Positive kernels for the spin-3/2 chain with Ising couplings 2/(r(r + 1)), a transverse field and short-range Ising bonds

Each site n ∈ ℤ has a spin Sₙ of length 3/2 (ħ = 1), and

H = Σₙ Σᵣ J(r) SˣₙSˣₙ₊ᵣ + Σₙ [−2.25 Sᶻₙ − 0.5 SˣₙSˣₙ₊₁],

with J(r) = 2/(r(r + 1)) for every r ≥ 1. Bound the ground-state energy per site, e, with no cut-off on the range.

Bounds are rounded outwards (lower ones down, upper ones up), and each term of a lower bound is rounded down. Gaps and percentages come from the printed numbers.

For a block of ℓ adjacent spins with total spin T, let Q(ℓ) = (Tˣ)² ≥ 0. Summed over positions, it holds each pair at distance r < ℓ with weight 2(ℓ − r), and each (Sˣₙ)² with weight ℓ. Since J = 1, 1/3, 1/6, 1/10, 1/15, 1/21, … is convex, the numbers a(ℓ) = [J(ℓ − 1) − 2J(ℓ) + J(ℓ + 1)]/2 are positive: a(4) = 1/60, a(5) = 1/140, a(6) = 1/280, a(7) = 1/504, …. Per site, the sum of a(ℓ)Q(ℓ) over ℓ ≥ 4 is ½G(0) (Sˣₙ)² + Σᵣ G(r) SˣₙSˣₙ₊ᵣ, where G equals J for r ≥ 3 and continues inwards along a straight line, G(2) = 7/30, G(1) = 3/10 and G(0) = 11/30. G is called a positive kernel because this operator is nonnegative. Odd blocks have half-integer spin and Q ≥ 1/4, so it is even at least (1/4)[a(5) + a(7) + …] ≥ 0.0026.

Taking that operator out of H leaves J − G = 7/10 at r = 1 and 1/10 at r = 2, the short-range terms, and the self-energy −(11/60) (Sˣₙ)². This is the sum of the translates of

K = (1/10) (Sˣ₁Sˣ₂ + Sˣ₂Sˣ₃ + Sˣ₁Sˣ₃) − (3/4) (Sᶻ₁ + Sᶻ₂ + Sᶻ₃) − (11/180) [(Sˣ₁)² + (Sˣ₂)² + (Sˣ₃)²],

and so at least K's lowest level per site. The sectors of K begin at −3.53144 for even parity of the number of steps down from all spins up and −2.921 for odd. So e ≥ −3.5315 + 0.0026 = −3.5289.

A matrix-product state of bond dimension 24, with blocks of over 49 spins bounded piecewise by Cauchy–Schwarz, gives e ≤ −3.408. It has ⟨Q(4)⟩ = 2.37, ⟨Q(5)⟩ = 2.85, ⟨Q(6)⟩ = 3.32, ⟨Q(7)⟩ = 3.79 and ⟨Q(12)⟩ = 6.12. Its Σ a(ℓ)[⟨Q(ℓ)⟩ − min Q(ℓ)] over 4 ≤ ℓ ≤ 49 is 0.099, which is 82% of the gap from −3.408 down to −3.5289.

Below, couplings that fit in a cluster are bounded by minimizing over density matrices with equal left and right marginals. The longer ones are each set to their least value, −2.25 J(r), or absorbed in a kernel that equals J at those distances. It is the straight line, or an optimized one that may hold any squares of weighted sums of 25 adjacent spins and reweight the odd blocks. A gap is the distance to −3.408 as a fraction of |e| ≈ 3.408.

spins | ΣJ beyond the cluster | bond by bond | gap | straight line | gap | optimized | gap | its time
3 | 0.67 | −4.949 | 45% | −3.5288 | 3.5% | −3.508 | 2.9% | 0.1 s
4 | 0.50 | −4.563 | 34% | −3.483 | 2.2% | −3.470 | 1.8% | 2 s

Altogether −3.470 ≤ e ≤ −3.408. The lower bound comes from the table's optimized entry for four spins, by a separate certificate that is not printed. On four spins the optimized kernel leaves a gap of 0.062, 19 times smaller than the 1.155 from bounding far bonds one by one. The kernels there, and the uncertified means of SˣₙSˣₙ₊ᵣ, are:

r | J | straight-line G | optimized G | mean with the optimized G | in the trial state
0 | – | 0.23 | 0.18 | – | –
1 | 1.0 | 0.20 | 0.15 | −0.083 | −0.098
2 | 0.33 | 0.17 | 0.13 | −0.085 | −0.051
3 | 0.17 | 0.13 | 0.12 | −0.083 | −0.008